Zero-point isotope shift between ³²S²H⁻ and ³²S³H⁻

The ¹Σ⁺ state of ³²S²H⁻, not rotating, is modelled in cm⁻¹ on the whole line by

H = −28.827 d²/dx² + V, V = 31420y² + 200y³ + 1500y⁴ − 600y⁵, y = 1 − e⁻ˣ < 1.

Here x = 1.8(r − 1.345) for a bond length r in Å, and the reduced mass 1.8947 u gives the kinetic coefficient K = 28.827. V was fitted to CCSD(T)/def2-TZVPPD energies from 1.08 to 1.90 Å (rms error 10 cm⁻¹ about its unrounded minimum) and made to keep a single well outside that range; the rounded numbers define H.

For ³²S³H⁻ (reduced mass 2.7561 u) V is the same and K = 19.817. With E(K) the lowest eigenvalue, bound Δ = E(28.827) − E(19.817), and the rms spread of r in ³²S²H⁻. All claims are about this model, not about experiment.

Bounds, including derived ones and any figure marked "at least", are rounded outwards (lower ones down, upper ones up). Percentages of Δ come from the printed bounds, and ⟨V⟩ is the printed upper bound less the kinetic energy.

Sturm's theorem gives V ≥ 31460(y + 5×10⁻⁵)² − 0.38, a Morse curve, so at each K used below

E(K) ≥ 1.00005√(31460K) − K/4 − 0.38.

This is 944.772 for ³²S²H⁻ and 784.289 for ³²S³H⁻. The state exp(−px − be⁻ˣ) has kinetic energy Kp/2. For ³²S²H⁻, p = 32.6 and b = 33.1 give 469.88010 and ⟨V⟩ ≈ 475.69464, so E ≤ 945.57474, with energy variance 4.163. For ³²S³H⁻, p = 39.4 and b = 39.9 give 390.39490 and ⟨V⟩ ≈ 394.47231, so E ≤ 784.86721, with energy variance 1.900. From V ≥ 31600y² − 9, the next levels are at least 2789 and 2320. Temple's inequality subtracts 4.163/1843.4 and 1.900/1535.1, leaving the lower bounds 945.57247 and 784.86597.

Subtracting gives 159.9 ≤ Δ ≤ 161.3 with the Morse bound. But H is linear in K, so E(K) is concave, and the slope Δ/9.01 lies between those of chords reaching a distance h further out on either side, to fictitious masses. Errors in E are then multiplied by 9.01/h, while curvature costs more as h grows. With h = 3, the Morse formula gives E(31.827) ≥ 992.351 and E(16.817) ≥ 722.819, so

(992.351 − 945.57474)/3 ≤ Δ/9.01 ≤ (784.86721 − 722.819)/3, or 140 ≤ Δ ≤ 187.

The table repeats this with three grades of bound on E, each also calculated at the fictitious masses. The last multiplies the trial state by a sextic in y (7 ms per mass), which gives [945.574116, 945.574118] and [784.866820, 784.866821] for the two real ones.

Δ from | Morse | Temple | Temple, 7 functions
subtraction | [159.9, 161.3] | [160.7052, 160.7088] | [160.707295, 160.707298]
h = 10 | [134, 209] | [135, 209] | [135, 209]
h = 3 | [140, 187] | [143, 185] | [143, 185]
h = 0.8 | [136, 186] | [145, 180] | [145, 180]
h = 0.2 | [110, 204] | [146, 178] | [146, 178]
h = 0.04 | [−35, 308] | [146, 179] | [146, 178]

With the Morse bound, subtraction (0.87% of Δ) beats the best chords (29%, at h = 3). With Temple's, subtraction (0.0022% of Δ) beats the best chords (20%, at h = 0.2). With 7 functions, subtraction (1.9×10⁻⁶% of Δ) beats the best chords (20%, at h = 0.2). The table's best ends give 160.707295 ≤ Δ ≤ 160.707298 cm⁻¹. The harmonic rule √31420·(√28.827 − √19.817) = 162.624 is too high by at least 1.9; less the Morse term 9.01/4 it is 160.372, too low by at least 0.33.

The slope dE/dK is ⟨−d²/dx²⟩. Chords to K = 28.827 ± 0.03, with 11 functions, put it between 16.2901 and 16.2988, so Heisenberg's inequality gives Var x ≥ 1/(4·16.2988). In the other direction, the sum rule Σₙ(Eₙ − E₀)|x₀ₙ|² = 28.827 gives Var x ≤ 28.827/(E₁ − E₀). From V ≥ 31600y² − 9, E₂ ≥ 4582, and Lehmann's method with 10 functions proves E₁ − E₀ ≥ 1850.22. Dividing by the scale 1.8 Å⁻¹, the rms spread of r in ³²S²H⁻ lies in [6.880, 6.935] pm. A grid solution has 6.908 pm, with 1.5% of the sum rule beyond n = 1 (both uncertified). The harmonic value 6.8369 pm is too low by at least 0.043 pm.

Gaps and ratios use the printed bounds unless stated. Intermediate decimals and uncertified values are each rounded from full precision.